A lower bound worked in full for the 4-pyridyl radical (C₅H₄N) with C2–H1 at 1.3 Å, (3e, 3o)

The model geometry is planar C2v, with these bond lengths in Å: C1–C2, C1–C5 1.37; C2–C3, C4–C5 1.40; C3–N, C4–N 1.31; C2–H1, C5–H4 1.08; C3–H2, C4–H3 1.08. Angles: C5–C1–C2 122°, C3–C2–C1 117°, H1–C2–C1 123°, H2–C3–C2 121°. From there C2–H1 is set to 1.3 Å, the pieces moving rigidly. H is the Coulomb Hamiltonian of 3 electrons in the 3 natural orbitals of a ²A′ CASSCF/6-31G solution, with 19 inner orbitals (16 a′, 3 a″) kept full.

Orbitals (Cs labels; main atomic weights):
1 (a′): σ(C2–H1); H1 1s 44%, C2 2p 43%
2 (a′): on C1; C1 2p 74%, C1 2s 17%
3 (a′): σ*(C2–H1); H1 1s 53%, C2 2p 29%

With E_pq = Σ_σ a†_pσ a_qσ, and leaving out the constant energy of the nuclei and inner orbitals, H = Σ h_pq E_pq + ½ Σ (pq|rs)(E_pq E_rs − δ_qr E_ps). The integrals below, rounded to whole millihartrees (mEh), define this finite model, whose lower bounds say nothing about the continuum. Those not related to them by permutation symmetry are zero.
h₁₁ = −1452, h₂₂ = −976, h₃₃ = −829, h₁₂ = 5, h₁₃ = 44, h₂₃ = 28
(11|11) = 604, (22|22) = 595, (33|33) = 648, (11|22) = 261, (11|33) = 605, (22|33) = 262
(12|12) = 9, (13|13) = 168, (23|23) = 8
(11|12) = −35, (11|13) = −2, (11|23) = −22, (12|13) = −16, (12|22) = 30, (12|23) = 5, (12|33) = −35, (13|22) = −38, (13|23) = −19, (13|33) = 7, (22|23) = 31, (23|33) = −26

Enclose its lowest doublet energy E by a trial state and a certificate short enough to check.

Energy bounds are rounded outwards (lower ones down, upper ones up), and floors on eigenvalues and the certificate's constant are rounded down. Gaps come from the printed energies.

The determinant Φ with occupations |210⟩ has E₀ = 2h₁₁ + h₂₂ + (11|11) + 2(11|22) − (12|12) = −2763. These orthogonal functions have its spin:
E₃₁²Φ/2, with coupling to Φ (13|13) = 168, lies −2h₁₁ + 2h₃₃ − (11|11) + (33|33) − 2(11|22) + 2(22|33) + (12|12) − (23|23) = 1293 above it
E₃₁E₃₂Φ, with coupling to Φ (13|23) = −19, lies −h₁₁ − h₂₂ + 2h₃₃ − (11|11) + (33|33) − 2(11|22) + 2(11|33) + (12|12) − (13|13) = 1343 above it
E₂₁E₃₁Φ, with coupling to Φ (12|13) = −16
On Φ and these, H − E₀ has the lower triangle [0; 168, 1293; −19, 46, 1343; −16, 33, −5, 1093]. The coefficients 1, −0.13, 0.02, 0.02 give E ≤ −2763 − 22.6687/1.0177 ≤ −2785.27. Full CI, which is numerically exact, gives E ≤ −2785.358, so the correlation energy E₀ − E is 22.358 mEh.

On 3 electrons, H is a sum over pairs of K = (h + h′)/2 + v, where h and h′ act on the pair's two electrons and v is their repulsion. A doublet has on average 1.5 singlet and 1.5 triplet pairs. Each costs at least K's lowest eigenvalue for its spin (the D condition). The normalized pair 11 has 2×(−1452)/2 + 604 = −848.0, and 12 has (−1452 − 976)/2 + 261 ± 9. Here are K's blocks, as rounded lower triangles, each with a floor on its eigenvalues that was proved by exact elimination.
Singlet 11, 12, 13, 22, 23, 33: [−848.0; −46.0, −944.0; 28.3, −24.0, −367.5; 9.0, 46.0, 7.1, −381.0; −22.6, −11.0, −51.5, 63.6, −632.5; 168.0, −26.9, 41.0, 8.0, −17.0, −181.0] ≥ −970.5
Triplet 12, 13, 23: [−962.0; 8.0, −703.5; 21.0, −13.5, −648.5] ≥ −963.8
So E ≥ −1.5×970.5 − 1.5×963.8 ≥ −2901.5, a gap of 519% of the correlation energy.

Holes give the Q condition. The full shell has the Fock elements F₁₁ = −1452 + 604 + 2×261 − 9 + 2×605 − 168 = 707, F₂₂ = −976 + 595 + 2×261 − 9 + 2×262 − 8 = 648, F₃₃ = −829 + 648 + 2×605 − 168 + 2×262 − 8 = 1377, F₁₂ = −51, F₁₃ = −32 and F₂₃ = 5, and the energy tr(h + F) = −525. Its 3 holes have −F for h and the same repulsion, and form 1.5 singlet and 1.5 triplet pairs.
Singlet 11, 12, 13, 22, 23, 33: [−103.0; −13.4, −407.5; 19.8, −40.5, −269.0; 9.0, 78.5, 7.1, −53.0; −22.6, −17.0, −28.5, 40.3, −742.5; 168.0, −26.9, 32.5, 8.0, −40.3, −729.0] ≥ −797.6
Triplet 12, 13, 23: [−425.5; −8.5, −605.0; 27.0, 9.5, −758.5] ≥ −761.4
So E ≥ −525 − 1.5×797.6 − 1.5×761.4 = −2863.5, a gap of 350%.

Subtracting squares first does better. Let γ_pq = ⟨E_pq⟩ and Γ_pq,rs = Σ_στ ⟨a†_pσ a†_qτ a_sτ a_rσ⟩ = Γ_qp,sr = Γ_rs,pq in a real state, so that ⟨H⟩ = Σ h_pq γ_pq + ½ Σ (pr|qs) Γ_pq,rs. ‖B‖² is ⟨B†B⟩ summed over any spin components, P†_pq = a†_p↑a†_q↓ + a†_q↑a†_p↓ (one term if p = q), and σ_pq = a†_p σ a_q with Pauli's matrices.
s₁ = ‖P†₁₁ − 0.16P†₁₂ + 0.13P†₃₃ − 0.03P†₂₃‖² = 1.0699 − 1.0256γ₁₁ − 0.0265γ₂₂ − 0.0178γ₃₃ + 0.32γ₁₂ − 0.0096γ₁₃ + 0.0078γ₂₃ + 0.5Γ₁₁,₁₁ + 0.0256Γ₁₂,₁₂ + 0.0256Γ₁₂,₂₁ + 0.0009Γ₂₃,₂₃ + 0.0009Γ₂₃,₃₂ + 0.00845Γ₃₃,₃₃ − 0.32Γ₁₁,₁₂ − 0.06Γ₁₁,₂₃ + 0.13Γ₁₁,₃₃ + 0.0096Γ₁₂,₂₃ + 0.0096Γ₁₂,₃₂ − 0.0416Γ₁₂,₃₃ − 0.0078Γ₂₃,₃₃
s₂ = ‖P†₁₃ + 0.19P†₁₁ − 0.08P†₁₂ + 0.03P†₃₃‖² = 2.0498 − 1.0425γ₁₁ − 0.0064γ₂₂ − 1.0009γ₃₃ + 0.0304γ₁₂ − 0.44γ₁₃ + 0.16γ₂₃ + 0.01805Γ₁₁,₁₁ + 0.0064Γ₁₂,₁₂ + 0.0064Γ₁₂,₂₁ + Γ₁₃,₁₃ + Γ₁₃,₃₁ + 0.00045Γ₃₃,₃₃ − 0.0304Γ₁₁,₁₂ + 0.38Γ₁₁,₁₃ + 0.0057Γ₁₁,₃₃ − 0.16Γ₁₂,₁₃ − 0.16Γ₁₂,₃₁ − 0.0048Γ₁₂,₃₃ + 0.06Γ₁₃,₃₃
s₃ = ‖σ₁₃ − 0.13σ₃₁ + 0.02σ₂₁ − 0.02σ₂₂‖² = 0.0519γ₁₁ + 0.0012γ₂₂ + 3γ₃₃ − 0.0024γ₁₂ − 0.0008Γ₁₂,₁₂ − 0.0004Γ₁₂,₂₁ − 2.0338Γ₁₃,₁₃ − 1.0169Γ₁₃,₃₁ − 0.0012Γ₂₂,₂₂ − 0.12Γ₁₁,₂₃ + 0.78Γ₁₁,₃₃ + 0.0104Γ₁₂,₁₃ + 0.0024Γ₁₂,₂₂ + 0.0696Γ₁₂,₂₃ + 0.0052Γ₁₂,₃₁ + 0.0348Γ₁₂,₃₂

In ⟨H⟩ − 370.4s₁ − 163.9s₂ − 69.1s₃, these coefficients change:
constant: −1.0699×370.4 − 2.0498×163.9 ≥ −732.26
γ₁₁: −1452 + 1.0256×370.4 + 1.0425×163.9 − 0.0519×69.1 ≈ −904.84
γ₂₂: −976 + 0.0265×370.4 + 0.0064×163.9 − 0.0012×69.1 ≈ −965.22
γ₃₃: −829 + 0.0178×370.4 + 1.0009×163.9 − 3×69.1 ≈ −865.66
γ₁₂: 10 − 0.32×370.4 − 0.0304×163.9 + 0.0024×69.1 ≈ −113.34
γ₁₃: 88 + 0.0096×370.4 + 0.44×163.9 ≈ 163.67
γ₂₃: 56 − 0.0078×370.4 − 0.16×163.9 ≈ 26.89
Γ₁₁,₁₁: 302 − 0.5×370.4 − 0.01805×163.9 ≈ 113.84
Γ₁₂,₁₂: 261 − 0.0256×370.4 − 0.0064×163.9 + 0.0008×69.1 ≈ 250.52
Γ₁₂,₂₁: 9 − 0.0256×370.4 − 0.0064×163.9 + 0.0004×69.1 ≈ −1.5
Γ₁₃,₁₃: 605 − 163.9 + 2.0338×69.1 ≈ 581.64
Γ₁₃,₃₁: 168 − 163.9 + 1.0169×69.1 ≈ 74.37
Γ₂₂,₂₂: 297.5 + 0.0012×69.1 ≈ 297.58
Γ₂₃,₂₃: 262 − 0.0009×370.4 ≈ 261.67
Γ₂₃,₃₂: 8 − 0.0009×370.4 ≈ 7.67
Γ₃₃,₃₃: 324 − 0.00845×370.4 − 0.00045×163.9 ≈ 320.8
Γ₁₁,₁₂: −70 + 0.32×370.4 + 0.0304×163.9 ≈ 53.51
Γ₁₁,₁₃: −4 − 0.38×163.9 ≈ −66.28
Γ₁₁,₂₃: −32 + 0.06×370.4 + 0.12×69.1 ≈ −1.48
Γ₁₁,₃₃: 168 − 0.13×370.4 − 0.0057×163.9 − 0.78×69.1 ≈ 65.02
Γ₁₂,₁₃: −44 + 0.16×163.9 − 0.0104×69.1 ≈ −18.49
Γ₁₂,₂₂: 60 − 0.0024×69.1 ≈ 59.83
Γ₁₂,₂₃: 10 − 0.0096×370.4 − 0.0696×69.1 ≈ 1.63
Γ₁₂,₃₁: −32 + 0.16×163.9 − 0.0052×69.1 ≈ −6.14
Γ₁₂,₃₂: −76 − 0.0096×370.4 − 0.0348×69.1 ≈ −81.96
Γ₁₂,₃₃: −38 + 0.0416×370.4 + 0.0048×163.9 ≈ −21.8
Γ₁₃,₃₃: 14 − 0.06×163.9 ≈ 4.17
Γ₂₃,₃₃: −52 + 0.0078×370.4 ≈ −49.11
Sharing each, unrounded, among its equal moments gives new integrals, and a new K.
Singlet 11, 12, 13, 22, 23, 33: [−677.16; −2.24, −686.01; 11.00, −5.59, −229.25; 9.00, 2.24, 7.07, −370.05; −1.05, 0.76, −82.34, 53.35, −646.11; 65.02, −15.42, 60.81, 8.00, −25.22, −224.07] ≥ −686.67
Triplet 12, 13, 23: [−683.00; 0.54, −377.98; 0.88, −44.34, −661.44] ≥ −683.07
So E ≥ −732.26 − 1.5×686.67 − 1.5×683.07 = −2786.87, a gap of 6.8%, and with the short trial state −2786.87 ≤ E ≤ −2785.27.

What each square buys, with the weights optimized afresh each time:
square | E ≥ with those up to it | E ≥ with all but it
s₁ | −2827.3 | −2901.2
s₂ | −2791.4 | −2822.6
s₃ | −2786.9 | −2791.4

A semidefinite program over all squares of aa, a†a† and a†a (DQG) certifies −2785.373 (a gap of 0.067%, in 0.01 s). Adding T1 and T2′, the sums of two squares of cubic operators whose three-electron terms cancel, gives −2785.359 (exact but for rounding).